Frustrating spins 1/2 on an 8-site fragment of the face-centred cubic lattice

All 8 sites have spin s = 1/2. H = Σ J Sᵢ·Sⱼ over 14 bonds:
J = 4 on 2–3, 2–6, 4–5, 4–8, 5–7, 7–8
J = −1 on 1–4, 3–6, 3–7, 5–8, 6–7
J = x on 3–4, 4–6, 4–7
As x rises from 0, bound the first point x* at which the ground state's total spin changes.

Bounds are rounded outwards (lower ones down, upper ones up), and the intercepts and slopes of the states' lines are rounded up. Percentages come from the printed bounds.

Write H = A + xB. For x ≤ 0, Lieb–Mattis applies to the sublattices {1,3,4,6,7} and {2,5,8}, of spins 5×1/2 = 5/2 and 3×1/2 = 3/2, so S = 1. Let E be the lowest energy with S = 1, and F that of the other 4 sectors. Certified diagonalization (<0.1 s) gives, at x = 0:
S | multiplets | energy ≥ | slope ⟨B⟩ ≤
0 | 14 | −12.560 | 0.235
1 | 28 | −12.628 | 0.367
2 | 20 | −8.857 | 0.486
3 | 7 | −2.933 | 0.555
4 | 1 | 4.749 | 0.751

Split B into solvable pieces, with S(…) summing spins:
  S₄·S(3,6,7) ≥ −(1/2)×(3/2 + 1) = −1.25
So B ≥ −1.25. By Weyl, F ≥ −12.56 − 1.25x while E's state at x = 0 gives E ≤ −12.627 + 0.367x, so x* ≥ 0.067/1.617 ≥ 0.0414.

E and F are concave, so they lie above their chords and below their states' lines ⟨A⟩ + x⟨B⟩. The spin holds while one of E's lines is under F's chords, and has changed once one of F's lines is under E's chords. A coarse scan first finds the spin changed at x = 0.5, so start there.
x = 0.5: E ≥ −12.465 with line −12.606 + 0.284x, and F ≥ −12.467 (S = 0) with line −12.534 + 0.138x.
  −12.606 + 0.284x minus F's chord is −0.046 at 0 and 0.003 at 0.5, so x* ≥ 0.5×0.046/0.049 ≥ 0.46.
x = 0.2: E ≥ −12.558 with line −12.624 + 0.336x, and F ≥ −12.517 (S = 0) with line −12.556 + 0.198x.
  −12.606 + 0.284x minus F's chord is −0.0322 at 0.2 and 0.003 at 0.5, so x* ≥ 0.2 + 0.3×0.0322/0.0352 ≥ 0.47.
x = 0.4: E ≥ −12.494 with line −12.614 + 0.303x, and F ≥ −12.481 (S = 0) with line −12.544 + 0.159x. That moves neither bound at this precision.
x = 0.45: E ≥ −12.479 with line −12.61 + 0.293x, and F ≥ −12.474 (S = 0) with line −12.539 + 0.149x. That moves neither bound at this precision.
x = 0.48: E ≥ −12.4703 with line −12.6082 + 0.2875x, and F ≥ −12.4689 (S = 0) with line −12.5369 + 0.142x.
  [0.45, 0.48] is safe: at worst, at 0.48, −12.470 < −12.469.
  −12.6082 + 0.2875x minus F's chord is −0.0013 at 0.48 and 0.00255 at 0.5, so x* ≥ 0.48 + 0.02×0.0013/0.00385 ≥ 0.4867.
  −12.5369 + 0.142x minus E's chord is 0.00156 at 0.48 and −0.0009 at 0.5, so x* ≤ 0.48 + 0.02×0.00156/0.00246 ≤ 0.4927.
x = 0.49: E ≥ −12.4674 with line −12.6073 + 0.2856x, and F ≥ −12.4675 (S = 0) with line −12.5359 + 0.1399x.
  −12.6073 + 0.2856x minus F's chord is −0.001312 at 0.48 and 0.000144 at 0.49, so x* ≥ 0.48 + 0.01×0.001312/0.001456 ≥ 0.4890.
  −12.5359 + 0.1399x minus E's chord is 0.000051 at 0.49 and −0.00095 at 0.5, so x* ≤ 0.49 + 0.01×0.000051/0.001001 ≤ 0.4906.
x = 0.4895: E ≥ −12.4676 with line −12.6073 + 0.2857x, and F ≥ −12.4676 (S = 0) with line −12.536 + 0.14x.
  −12.536 + 0.14x minus E's chord is 0 at 0.49 and −0.001 at 0.5, so x* ≤ 0.49 + 0.01×0/0.001 ≤ 0.4900.

So 0.4890 ≤ x* ≤ 0.4900. The width is 0.20% of the lower end, and Weyl's bound reached 8.5% of that end. To first order in x, S = 0 would cross at (−12.56 + 12.628)/(0.367 − 0.235) ≈ 0.515. Classical spins start to cant near 0.628. Further diagonalization finds a ground state with S = 0 at x = 0.491, 0.5, 1, 1.5, 2, 3, 5 and 10.